Raising a 2-RDM bound without knowing the answer: 5 electrons in 7 orbitals of MnH₂(CO)₄

MnH₂(CO)₄, octahedral at the metal. Its heavy atoms lie in the xy plane. We keep 5 electrons in 7 localized ROHF/6-31G orbitals of the doublet, and freeze the other 78. Filled in the mean field: 1 = dxz(Mn), 2 = dxy(Mn). Half filled: 3 = dyz(Mn). Empty: 4 = outer dxz(Mn), 5 = outer dxy(Mn), 6 = outer dyz(Mn), 7 = outer dxy(Mn) − py(C4) + py(C6) − px(C8) + px(C10). Outer orbitals lie beyond the valence shells.

H = Σ h_pq E_pq + ½ Σ (pq|rs)(E_pq E_rs − δ_qr E_ps), where E_pq = a_p†a_q + b_p†b_q, and a and b annihilate up and down electrons. Our bounds are for this finite model, defined by these rounded integrals, with h_pq = h_qp, (pq|rs) = (qp|rs) = (rs|pq) and all others zero. Repulsion integrals under 4 were replaced by their mean field. All energies are in millihartree.
h11 = −3232, h22 = −3052, h33 = −3303, h44 = −1275, h55 = −1236, h66 = −1272, h77 = −496, h14 = 637, h25 = 590, h27 = 108, h36 = 619, h57 = −232
(11|11) = 765, (11|22) = 651, (11|33) = 728, (11|44) = 597, (11|55) = 550, (11|66) = 607, (11|77) = 326, (22|22) = 647, (22|33) = 669, (22|44) = 522, (22|55) = 545, (22|66) = 564, (22|77) = 330, (33|33) = 814, (33|44) = 573, (33|55) = 563, (33|66) = 666, (33|77) = 330, (44|44) = 505, (44|55) = 461, (44|66) = 503, (44|77) = 298, (55|55) = 485, (55|66) = 494, (55|77) = 312, (66|66) = 587, (66|77) = 309, (77|77) = 259
(12|12) = 25, (13|13) = 29, (14|14) = 127, (15|15) = 12, (16|16) = 13, (23|23) = 26, (24|24) = 11, (25|25) = 108, (26|26) = 12, (27|27) = 23, (34|34) = 12, (35|35) = 12, (36|36) = 143, (45|45) = 16, (46|46) = 18, (47|47) = 4, (56|56) = 18, (57|57) = 62, (67|67) = 5
(11|14) = −184, (11|25) = −151, (11|27) = −27, (11|36) = −171, (11|57) = 157, (22|14) = −143, (22|25) = −140, (22|27) = −22, (22|36) = −146, (22|57) = 152, (33|14) = −178, (33|25) = −161, (33|27) = −31, (33|36) = −201, (33|57) = 164, (44|14) = −114, (44|25) = −98, (44|27) = −15, (44|36) = −111, (44|57) = 113, (55|14) = −108, (55|25) = −102, (55|27) = −15, (55|36) = −110, (55|57) = 119, (66|14) = −121, (66|25) = −108, (66|27) = −16, (66|36) = −128, (66|57) = 130, (77|14) = −30, (77|25) = −24, (77|36) = −29, (77|57) = 36
(12|15) = −8, (12|24) = −6, (12|45) = 17, (12|47) = 8, (13|16) = −8, (13|34) = −10, (13|46) = 19, (14|25) = 94, (14|27) = 35, (14|36) = 109, (14|57) = −51, (15|17) = 5, (15|24) = 11, (16|34) = 13, (17|24) = 5, (23|26) = −6, (23|35) = −9, (23|56) = 18, (23|67) = 9, (25|27) = 41, (25|36) = 100, (25|57) = −48, (26|35) = 12, (26|37) = 6, (27|36) = 38, (27|57) = −9, (35|37) = 6, (35|56) = −4, (36|57) = −52, (45|47) = 6, (56|67) = 9

We want a good lower bound on the energy E of the lowest doublet, and will compare with a trial state only at the end. The variational 2-RDM (two-electron reduced density matrix) lower bound, or bootstrap, is a semidefinite program. Its unknowns are the one- and two-body moments (expectation values), and it minimizes ⟨H⟩ under conditions that the true state meets. The moments that it finds, the minimizer, need not be those of any state. They can be taken real, and averaged over spin rotations and the changes of orbitals' signs that leave H unchanged. For an open shell, averaging over rotations makes the program smaller but the bound weaker. We start with the sum rules ⟨N⟩ = 5, ⟨E_pq N⟩ = 5⟨E_pq⟩ and ⟨S²⟩ = ¾, and with ⟨O†O⟩ ≥ 0 for every O that removes two electrons (the P condition), adds two (Q) or moves one (G). At each step we try further conditions, going on to larger ones, up to a limit, if none gains much. We shortlist them by their results, and from that list keep the cheapest that gains at least half as much as the best.

For orbital 1, say, α1 = a1†a1, β1 = b1†b1, α1′ = 1 − α1, n1 = E11, m1 = 2 − n1, q1 = n1 − 1, S1 is its spin, and z1, s1 and d1 project on zero, single and double occupation. Numbers are computed in floating point unless they are called proved. Proved bounds are rounded outwards. Unproved energies and gains can be off by 1 in their last digit, as we round them so that they add up. Working uses the printed numbers, an expectation value given without working uses the unrounded moments, and a 0 may be a small number rounded.

Step 1. P, Q and G give −9199.322. We show a few of the moments, rounded, in units of 10⁻⁴.
moment | meaning | minimizer
m1 | holes in dxz(Mn) | 515
q3 | excess electrons in dyz(Mn) | 400
n4 | electrons in outer dxz(Mn) | 83
m1q3 | holes in dxz(Mn) times excess electrons in dyz(Mn) | 415
m1n4 | holes in dxz(Mn) times electrons in outer dxz(Mn) | 136
m2n5 | holes in dxy(Mn) times electrons in outer dxy(Mn) | 101
S1·S4 | spin correlation of dxz(Mn) and outer dxz(Mn) | −23
S2·S5 | spin correlation of dxy(Mn) and outer dxy(Mn) | −22
S1·S2 | spin correlation of dxz(Mn) and dxy(Mn) | −17
E41² | a pair from dxz(Mn) to outer dxz(Mn) | −880
E41E52 | electrons from dxz(Mn) to outer dxz(Mn) and from dxy(Mn) to outer dxy(Mn) | −775
E52² | a pair from dxy(Mn) to outer dxy(Mn) | −742

Erdahl's T1 condition is ⟨O†O + OO†⟩ ≥ 0 for any sum O of products of three annihilators. The three-body terms cancel. T2 is like T1, but for products of a creator followed by two annihilators. The negative eigenvalues of the whole T1 matrix, over spin orbitals, add up to −181 in those units, with most weight on products of the orbitals 245 (12%), 134 (11%), 336 (9%) and 136 (8%). Those of T2 add up to −702, led by 1†25 (5%), 2†12 (4%), 1†24 (4%) and 6†16 (3%).

To find the numbered tests, we scan thousands of simple inequalities at the minimizer, and pick a few that it breaks, favouring short ones with a large estimated gain.

(1) X = q3 + n6, the electrons in dyz(Mn) and outer dyz(Mn) less 1, takes integer values, so X² ≥ X.
⟨X⟩ = ⟨q3 + n6⟩ = 400 + 39 = 439
⟨X²⟩ = ⟨1 + n6 − s3 + 2 d6 + 2 q3n6⟩ = 10000 + 39 − 9580 + 2(8) + 2(−29) = 417
⟨½X(X − 1)⟩ = ½(417) − ½(439) = −11, which is impossible.

T2′ extends T2 by letting each of its two squares add its own single annihilators, on any of the same orbitals, to O. Braces limit O to some orbitals. Three sets in braces give the orbitals for each of O's three factors. Doublet or quartet limits O to that spin. We can ask that a few orbitals have a positive reduced density matrix, with only the electron numbers and spins that the other orbitals can complete. Its higher moments are new unknowns, shared with any other condition on those orbitals.
A condition's cost is its number of Lagrange multipliers: one for an equation or inequality, and r(r + 1)/2 for each spin block with r rows, which makes 3724 for P, Q and G. Its least eigenvalue is that of its matrix at the current minimizer, in the moments' units, with a row for each distinct product of operators. Its gain is the rise in the bound when we add it and solve again. A density matrix has a row for each allowed state. Higher moments are chosen to make the least eigenvalue as large as possible, even where kept conditions share them.
To search for good orbitals for a type of condition, we estimate the gains of many choices, solve with up to three of the most promising, and list the best. Other candidates may just take the orbitals of a numbered test. In all we solve with 34 conditions, and list 12. From a long list like this one we also drop some at random, but never the best of all.
condition | cost | least eigenvalue | gain
density matrix of {3,6} | 15 | −1.3 | 0.010
(1) for every choice of orbitals | 21 | – | 0.010
density matrix of {2,4,5} | 104 | −0.42 | 0.153
doublet T2 on {1,4,5,7}†{1,2}{4,5} | 528 | −2.4 | 0.075
T1 on {2,5}{1,3,4,6}{1,3,4,6} | 606 | −8.8 | 0.266
density matrix of {1,3,4,6} | 847 | −0.42 | 0.918
T1 on {1,2,3,4,6} | 875 | −11 | 0.202
T2′ on {2,5,6}†{2,3,5}{3,5,6} | 1446 | −12 | 0.178
T2 on {1,4,5,7}†{1,2}{4,5,7} | 1476 | −4.4 | 0.107
T1 on {1,2,3,4,5,6} | 2695 | −11 | 0.549
doublet T2 on {3,4,5,6,7}†{1,2,4}{4,5,6} | 3655 | −6.2 | 0.177
T2′ on {3,4,5,6}†{1,2,4}{2,5,6} | 3768 | −7.6 | 0.176
We keep the density matrix of {1,3,4,6}, and the bound rises to −9198.404.

Step 2. The unit is now 10⁻⁵. From here on we mostly pick moments that have changed a lot, or that a test below depends on.
moment | meaning | last minimizer | minimizer
m1 | holes in dxz(Mn) | 5148 | 1381
q3 | excess electrons in dyz(Mn) | 4005 | 437
m2q3 | holes in dxy(Mn) times excess electrons in dyz(Mn) | −91 | 204
S2·S3 | spin correlation of dxy(Mn) and dyz(Mn) | −56 | 63
E41E52 | electrons from dxz(Mn) to outer dxz(Mn) and from dxy(Mn) to outer dxy(Mn) | −7747 | −8159

The negative eigenvalues of T1 add up to −1001, led by 235 (25%), 234 (11%), 236 (11%) and 135 (6%). Those of T2 add up to −3123, led by 5†25 (6%), 2†23 (6%), 2†25 (5%) and 5†35 (4%).

(2) X = β3 + α5 + α7 − α2′ takes integer values, so X(X − 1) ≥ 0.
⟨½X(X − 1)⟩ = ⟨α2′ − α2′β3 − α2′α5 − α2′α7 + β3α5 + β3α7 + α5α7⟩ = 444 − 294 − 323 − 27 + 152 + 13 + 0 = −35, which is impossible.

(3) This tests the spins and occupations of dxy(Mn), dyz(Mn) and outer dxy(Mn) with the T2 operators u = b2†a2b3, v = b5†b3a5 and w = b7†b3a7, writing (u,v) for ⟨u†v + vu†⟩.
(u,u) = ⟨α2β2′β3 + α2′β2β3′⟩ = ⟨α2′ − α2′β2′ − α2′β3 + β2′β3⟩ = 444 − 273 − 294 + 252 = 129
(v,v) = ⟨β3α5β5′ + β3′α5′β5⟩ = ⟨β5 + β3α5 − β3β5 − α5β5⟩ = 323 + 152 − 182 − 151 = 142
(w,w) = ⟨β3α7β7′ + β3′α7′β7⟩ = ⟨β7 + β3α7 − β3β7 − α7β7⟩ = 27 + 13 − 16 − 5 = 19
(u,v) = ⟨a2†b5†b2a5⟩ = 151
(u,w) = ⟨a2†b7†b2a7⟩ = 10
(v,w) = ⟨−a5†b7†b5a7⟩ = −11
For O = u − v − w, (O,O) = 129 + 142 + 19 − 2(151) − 2(10) + 2(−11) = −54, which is impossible.

We solve with 16 conditions, and list 11.
condition | cost | least eigenvalue | gain
(2) alone | 1 | – | 0.038
T2 on {2,5,7}†{3}{2,5,7} | 216 | −125 | 0.092
density matrix of {2,3,5,7} | 847 | −3.5 | 0.227
T2′ on {3,4,5,6,7}†{1,2,3}{1,2,3} | 1890 | −72 | 1.479
T1 on {1,2,3,4,5,7} | 2695 | −117 | 0.219
T1 on {1,2,3,4,5,6} | 2695 | −114 | 0.210
T2 on {2,5,6,7}†{2,3,6}{3,5,7} | 2874 | −146 | 0.187
doublet T2 on {2,4,5}†{1,2,3,6}{2,4,5,7} | 4371 | −135 | 0.150
all of T1 | 6958 | −132 | 0.337
T2′ on {2,3,5,6,7} | 10455 | −150 | 0.284
T2 on {2,4,5,6}†{1,2,3,4,5}{1,2,3,5,6} | 11146 | −132 | 0.288
We keep T2′ on {3,4,5,6,7}†{1,2,3}{1,2,3}, and the bound rises to −9196.925.

Step 3. The unit is now 10⁻⁴.
moment | meaning | last minimizer | minimizer
q3 | excess electrons in dyz(Mn) | 44 | 4
s3 | dyz(Mn) singly occupied | 9911 | 9944
z2 | dxy(Mn) empty | 27 | 18
E41E52 | electrons from dxz(Mn) to outer dxz(Mn) and from dxy(Mn) to outer dxy(Mn) | −816 | −971
E71E42 | electrons from dxz(Mn) to orbital 7 and from dxy(Mn) to outer dxz(Mn) | 38 | 78

The negative eigenvalues of T1 add up to −72, led by 235 (14%), 225 (12%), 236 (9%) and 335 (8%). Those of T2 add up to −142, led by 2†25 (7%), 2†33 (6%), 3†25 (5%) and 6†25 (5%).

(4) This tests the amplitude for moving a pair from dxy(Mn) to dyz(Mn) with the T1 operators u = a2b2a5, v = a3b3a5, w = a2a3b6 and x = a2b3a6.
(u,u) = ⟨α2β2α5 + α2′β2′α5′⟩ = ⟨α5 + α2′β2′ − α2′α5 − β2′α5⟩ = 31 + 18 − 31 − 13 = 5
(v,v) = ⟨α3β3α5 + α3′β3′α5′⟩ = ⟨1 − α3 − β3 − α5 + α3β3 + α3α5 + β3α5⟩ = 10000 − 5002 − 5002 − 31 + 30 + 15 + 11 = 21
(w,w) = ⟨α2α3β6 + α2′α3′β6′⟩ = ⟨α2′ − α2′α3 − α2′β6 + α3β6⟩ = 37 − 17 − 6 + 2 = 16
(x,x) = ⟨α2β3α6 + α2′β3′α6′⟩ = ⟨α2′ − α2′β3 − α2′α6 + β3α6⟩ = 37 − 17 − 5 + 2 = 17
(u,v) = ⟨a3†b3†b2a2⟩ = −12
(u,w) = ⟨−a3†b6†b2a5⟩ = 5
(u,x) = ⟨a6†b3†b2a5⟩ = −5
(v,w) = ⟨a5†b3†b6a2⟩ = 10
(v,x) = ⟨a3†a5†a6a2⟩ = −13
(w,x) = ⟨−a3†b6†b3a6⟩ = −2
For O = 4u + 3v − 2w + 2x, (O,O) = 16(5) + 9(21) + 4(16) + 4(17) + 24(−12) − 16(5) + 16(−5) − 12(10) + 12(−13) − 8(−2) = −307, which is impossible.

Three-positivity is ⟨O†O⟩ ≥ 0 for every O with terms of degree one and three, with the three-body moments as new unknowns.
We solve with 11 conditions, and list 8.
condition | cost | least eigenvalue | gain
(4) alone | 1 | – | 0.049
T1 on {2,3}{2,3}{5,6} | 39 | −9.0 | 0.057
quartet T2 on {2,3,4,5,6,7} | 4095 | −2.2 | 0.029
three-positivity on {2,3,5,6} | 5732 | −9.3 | 0.106
all of T1 | 6958 | −11 | 0.131
T2 on {1,2,3,4,5,6}†{1,2,3}{2,3,4,5,6} | 14874 | −14 | 0.089
three-positivity on {2,3,5,6,7} | 21330 | −10 | 0.135
T2′ on {1,2,4,5,6,7}†{1,2,3,5,6}{2,3,4,5,6} | 27966 | −13 | 0.141
We keep three-positivity on {2,3,5,6}, and the bound rises to −9196.819.

We stop here, as the conditions' gains have become small next to their total so far.

How much is still missing? The bound has risen by 2.503, while the sum of T2's negative eigenvalues, in units of 10⁻⁴, has gone from −702 to −29. But that sum can't see what T2 itself misses, so a small one doesn't mean a small gap. To know, we need an upper bound.
A configuration lists the number of electrons in each orbital. The upper bound comes from a trial state, here the lowest doublet eigenvector, at −9196.452. Its main configurations, with their weights rounded down, are 2210000 99.1%, 1111100 0.24%, 1201010 0.16%, 0212000 0.15%, 2100110 0.12%, 2010200 0.09%. So the gap was 2.870 and is now 0.367, with 87% of it closed.

These three additions cost 8469. Leaving out each addition in turn would lose 0.188, 1.112 and 0.106. For comparison, P, Q and G would leave 2.148 with all of T1 at a cost of 6958, or 0.033 with all of T2′ at a cost of 74781.

For the member of the multiplet with Sz = S, which S₊ annihilates, instead of the average over rotations, P, Q and G alone would cost 10675 and leave an energy gap of 0.619.

For the conditions that we kept, the Lagrange multipliers write H as a constant plus terms with nonnegative expectation values (a sum-of-squares certificate, too long to print). Rounding them and the trial state, checking in exact arithmetic and rounding the result outwards proves −9196.819 ≤ E ≤ −9196.451.
Evaluating the certificate in the trial state shows where the remaining gap is, rounded so as to add up: 0.048 in P, 0.004 in Q, 0.103 in G, 0.042 in the density matrix of {1,3,4,6}, 0.140 in T2′ on {3,4,5,6,7}†{1,2,3}{1,2,3} and 0.030 in three-positivity on {2,3,5,6}.